Rydberg blockade on a 12-site patch of the square lattice, at detuning Δ = 0.5

12 atoms sit on a square grid of spacing 1:
  1  2  3  4
  5  6  7  8
  9 10 11 12
A radius of 2.1 blockades 39 pairs. No such pair may be doubly excited. In units of half the Rabi frequency, H = −Σ σˣᵢ − Δk on the allowed configurations, where k counts excited atoms and Δ = 0.5. Bound the lowest energy E₀.

Bounds, including those on Hψ/ψ, ⟨k⟩ and the cliques' levels, are rounded outwards (lower ones down, upper ones up). Widths come from the printed bounds.

Keeping the blockade only inside the cliques {1,5,6,9}, {2}, {3,4,7,8}, {10,11,12} enlarges the space, which can only lower the energy. Each clique is then a superatom whose drive grows as √size, with lowest level −(0.5 + √(0.25 + 4×4))/2 > −2.266, −(0.5 + √(0.25 + 4×3))/2 = −2 and −(0.5 + √(0.25 + 4×1))/2 > −1.281, so E₀ ≥ −2×2.266 − 2 − 1.281 = −7.813.

Off-diagonal elements are ≤ 0, so E₀ ≥ min Hψ/ψ for any ψ > 0 (Barta). The N(k) configurations with k excitations leave at most F(k) atoms free to be excited. Take ψ = 0.57ᵏ. Then Hψ/ψ (last column) is lowest for an excited set that leaves the most free:
k | N | such a set | its free atoms | F | −k/0.57 − 0.5k − 0.57F ≥
0 | 1 | {} | {1…12} | 12 | −6.84
1 | 12 | {1} | {4,7,8,10,11,12} | 6 | −5.68
2 | 27 | {1,4} | {10,11} | 2 | −5.65
3 | 8 | {1,4,10} | {} | 0 | −6.77
So this ψ gives E₀ ≥ −6.84. From above, ψ = 0.5ᵏ weights the rows by N×0.25ᵏ ≈ 1, 3, 1.69, 0.125. The unrounded weights give ⟨k⟩ ≥ 1.161, so E₀ ≤ −(0.5 + 2/0.5)⟨k⟩ ≤ −5.22.

Now let ψ be any function of k. Barta gives E₀ ≥ −5.92 if every ratio r(k) = ψ(k+1)/ψ(k) has F(k)r(k) ≤ 5.92 − 0.5k − k/r(k−1). Rounding each down:
  r(0) = 5.92/12 → 0.493
  r(1) = (5.92 − 0.5 − 1/0.493)/6 → 0.565
  r(2) = (5.92 − 1 − 2/0.565)/2 → 0.69
and finally 5.92 − 1.5 − 3/0.69 ≈ 0.072 ≥ 0. This is a tridiagonal eigenproblem with squared off-diagonals (k+1)F(k) = 12, 12, 6. Rayleigh's upper bound replaces F(k) by its mean (k+1)N(k+1)/N(k), giving 12, 2²×27/12 ≈ 9.00, 3²×8/27 ≈ 2.67.

Or each excited atom brings its own factor:
atoms | neighbours | factor | true occupation ≈
1, 4, 9, 12 | 1: {2,3,5,6,9} | 0.64 | 0.16
5, 8 | 5: {1,2,6,7,9,10} | 0.64 | 0.11
2, 3, 10, 11 | 2: {1,3…7,10} | 0.54 | 0.10
6, 7 | 6: {1,2,3,5,7…11} | 0.25 | 0.03
Of the 48 configurations, none is worse than the first of these three:
  {4,6} excited, none free: −1 − 1/0.64 − 1/0.25 ≥ −6.563
  none excited, all free: −6×0.64 − 4×0.54 − 2×0.25 ≥ −6.500
  {2,8,9} excited, none free: −1.5 − 1/0.54 − 2/0.64 ≥ −6.477
So E₀ ≥ −6.563, against −6.84 with one factor.

Barta's and Rayleigh's bounds, each optimized separately, with parameters counted after symmetry and widths relative to the 3.88786 that driving provably gains below −1.5:
  ψ(k), from the two tridiagonal eigenvalues (3 parameters): [−5.9105, −5.2846], 16%
  a factor per excited atom (4 parameters): [−6.4918, −5.3244], 30%
  × a function of k (6 parameters): [−5.6761, −5.3617], 8.1%
  × a factor per free atom (10 parameters): [−5.4420, −5.3851], 1.5%
  × pair factors at distance 2 in the blockade graph (15 parameters): [−5.38787, −5.38786], <0.001%
  eigenvector (all 48 configurations): [−5.38787, −5.38786]

Eigenvectors also give E₀ ≥ −5.0733 at Δ = 0.25 and −5.7322 at 0.75. By concavity in Δ, the ground state's ⟨k⟩ lies between 4(5.38786 − 5.0733) = 1.25824 and 4(5.7322 − 5.38786) = 1.37736.